Weighted clusters for the spin-1/2 Heisenberg model on a bond-depleted body-centred cubic lattice, J = (1, 0.8, 0.4)

Spins 1/2 sit on an infinite body-centred cubic lattice with 1/8 of its bonds removed. Its 3D cell has four sites (A1, A2, B1, B2), and B2(1,0,0) is B2 shifted by (1,0,0) cells. Each cell's 14 bonds form three symmetry classes:
class 1, J₁ = 1: A1–B2, A1–B2(1,0,0), A1–B2(0,−1,0), A1–B2(1,−1,0), A2–B1, A2–B1(−1,0,0), A2–B1(0,1,0), A2–B1(−1,1,0) (making sheets)
class 2, J₂ = 0.8: A1–B1, A1–B1(1,0,0), A2–B2, A2–B2(−1,0,0) (making chains)
class 3, J₃ = 0.4: A1–A2(0,0,1), A1–A2(1,0,1) (making chains)
H = Σ J Sᵢ·Sⱼ counts each bond once, with ħ = 1. Bound the ground-state energy per site, e.

Bounds are rounded outwards (lower ones down, upper ones up). Gaps and percentages come from the printed numbers.

Let c₁, c₂, c₃ be the means of ⟨S·S⟩ over each class. Then e = 2c₁ + 0.8 c₂ + 0.2 c₃. Adding angular momenta shows 4c₁ + 2c₂ ≥ −2 on a six-arm star (A1, B1, B2, B1(1,0,0), B2(1,0,0), B2(0,−1,0), B2(1,−1,0)) and 4c₁ + 2c₃ ≥ −2 on a six-arm star (A1, B2, A2(0,0,1), B2(1,0,0), B2(0,−1,0), A2(1,0,1), B2(1,−1,0)). Multiplying by 0.4 and 0.1 and summing gives e ≥ −1.0000.

Any state bounds e from above. These repeat a unit along the given cell vectors, perhaps with commuting or disjoint gates on top, so that interval arithmetic can evaluate them on the infinite lattice.
optimized unit | repeated by | e ≤
eight unentangled spins | (1,0,0) (1,−1,−2) (0,1,0) | −0.75 + 10⁻⁶
eight spins with 28 commuting gates exp(−iθSᶻSᶻ), one a bond, in local axes | (1,0,0) (1,−1,−2) (0,1,0) | −0.8720
two 12-site clusters | (2,−1,0) (1,1,0) (1,−1,−2) | −0.8301
one 16-site cluster joined by four 4-site gates | (2,−1,−2) (1,1,0) (1,−1,0) | −0.8717

For Anderson's cluster bound, spread one cell's total couplings, 8 for c₁, 3.2 for c₂ and 0.8 for c₃, over the matching terms in a cluster, to make an operator W. Averaged over its symmetry copies, ⟨W⟩ = 4e in the ground state, so e ≥ λ/4 for its lowest eigenvalue λ. The weights can be tuned, and other terms added with weights that cancel over equivalent places, since neither changes that average. These are six of 50 clusters tried with tuned weights, each the best trade-off of bound and simplicity in its size range, except V, picked as a weaker contrast:
I, a class-2 bond with five of its twelve neighbours: A1, B1, A1(−1,0,0), A2(0,0,1), B1(1,0,0), B2, B2(0,−1,0)
II, A1 with seven of its eight neighbours and one further site: A1, A2(0,0,1), A2(1,0,1), B1, B1(1,0,0), B2(0,−1,0), B2, A1(−1,0,0), B2(1,−1,0)
III, A1 with its eight neighbours and two further sites: A1, A2(0,0,1), A2(1,0,1), B1, B1(1,0,0), A1(1,0,0), A1(−1,0,0), B2, B2(1,0,0), B2(0,−1,0), B2(1,−1,0)
IV, A1 with its eight neighbours and four further sites: A1, A2(0,0,1), A2(1,0,1), B1, B1(1,0,0), A1(1,0,0), A1(−1,0,0), B2, B2(1,0,0), B2(0,−1,0), B2(1,−1,0), A1(0,1,0), A1(0,−1,0)
V, a class-1 square with seven of its 19 neighbours and two further sites: A1, B2, A1(0,1,0), B2(1,0,0), A2(1,0,0), A2, A2(2,0,0), A1(−1,0,−1), A1(2,0,−1), B1, B1(1,0,0), B1(0,1,0), B1(1,1,0)
VI, A1 with its eight neighbours and seven further sites: A1, A2(0,0,1), A2(1,0,1), B2(0,0,1), B1, B1(1,0,0), A1(1,0,0), A1(−1,0,0), A2(1,0,0), A2(1,−1,0), B2, B2(1,0,0), B2(0,−1,0), B2(1,−1,0), A1(0,1,0), A1(0,−1,0)

The table has certified lower bounds on e, with the number of free weights in brackets. The gap is from a row's best bound to the best trial state's energy, relative to that energy's magnitude, 0.8720.
cluster | sites | bonds by class | equal weights | tuned weights | added pair terms | added four-site terms | gap | seconds
I | 7 | 4+3+2 | −1.1503 | −1.1365 (4) | none free | −1.1365 (14) | 30% | <0.1
II | 9 | 5+3+3 | −1.0787 | −1.0294 (8) | −1.0278 (20) | −1.0278 (165) | 18% | 0.7
III | 11 | 8+4+4 | −1.0634 | −0.9729 (3) | −0.9726 (5) | −0.9726 (15) | 12% | 0.5
IV | 13 | 12+4+4 | −1.0908 | −0.9712 (4) | −0.9708 (6) | not run | 11% | 1
V | 13 | 12+8+2 | −1.0637 | −1.0162 (4) | −1.0159 (5) | not run | 17% | 0.7
VI | 16 | 16+10+4 | −1.0762 | −0.9693 (7) | −0.9669 (14) | not run | 11% | 30
On VI, tuned weights close 52% of the gap from −1.0762 and added pair terms 1.2%. The 11 sites of III beat the 13 of V by 0.0433.

Number the sites of III from 1 to 11. Each row's terms share its weight evenly.
for | terms | equal weight | mean in a ground state of that W | tuned weight
c₁ | 1–8, 1–9, 1–10, 1–11 | 4 | −0.326 | 7.8
c₁ | 6–9, 6–11, 7–8, 7–10 | 4 | −0.427 | 0.2
c₂ | 1–4, 1–5 | 1.6 | −0.304 | 3.2
c₂ | 4–7, 5–6 | 1.6 | −0.372 | 0
c₃ | 1–2, 1–3 | 0.4 | −0.200 | 0.9
c₃ | 2–7, 3–6 | 0.4 | −0.192 | −0.1
Equal weights let c₁ be −0.427 on 6–9 but −0.326 on the equivalent 1–8. Tuning gives these two terms the weights 0.050 and 2.0, and both means become −0.341 in a mixture of the tuned W's lowest states. For total Sᶻ = 1/2, 3/2, 5/2, 7/2, 9/2, W's lowest levels are −3.8917, −3.8917, −3.8917, −3.8657, −3.8298, and no other sector goes below the least of them. With these rounded weights, interval Cholesky factorization proves W ≥ −3.8918, so e ≥ −0.9730. The table's −0.9729 comes from a separate certificate, with the weights tuned to seven decimals.

The best lower bound is the table's entry for VI with added pair terms, whose certificate isn't printed. So −0.9669 ≤ e ≤ −0.8720, which is 0.1220 to 0.2169 below the unentangled state's −0.75. Quantum Monte Carlo on 1152 sites at temperature 1/40 gives an uncertified −0.8918 ± 0.0002, 79% of the way from the lower bound to the upper.
uncertified mean | optimum of cluster VI | best trial state | difference × coefficient in e
c₁ | −0.3347 | −0.3009 | 0.0676
c₂ | −0.3160 | −0.2782 | 0.0302
c₃ | −0.2232 | −0.2381 | −0.0030
The last column adds up to 0.0948, which differs from cluster VI's gap of 0.0949 owing to rounding.

Retuning cluster IV, without added terms, at other values of J₃ gives these bounds, beside its uncertified means:
J₃ | e ≥ | c₁ | c₂ | c₃
−0.2 | −0.9572 | −0.34 | −0.32 | 0.24
0 | −0.9353 | −0.34 | −0.31 | 0.04
0.2 | −0.9513 | −0.34 | −0.32 | −0.19
0.6 | −0.9932 | −0.34 | −0.31 | −0.23
0.8 | −1.0171 | −0.33 | −0.31 | −0.25
1.2 | −1.0697 | −0.33 | −0.31 | −0.28
Used as a trial state at another J₃, the original ground state has energy e + (0.5 c₃)(J₃ − 0.4), which can't be below that row's bound. Since e ≤ −0.8720, J₃ = 1.2 gives c₃ ≥ (−1.0697 + 0.8720)/0.4 ≥ −0.495.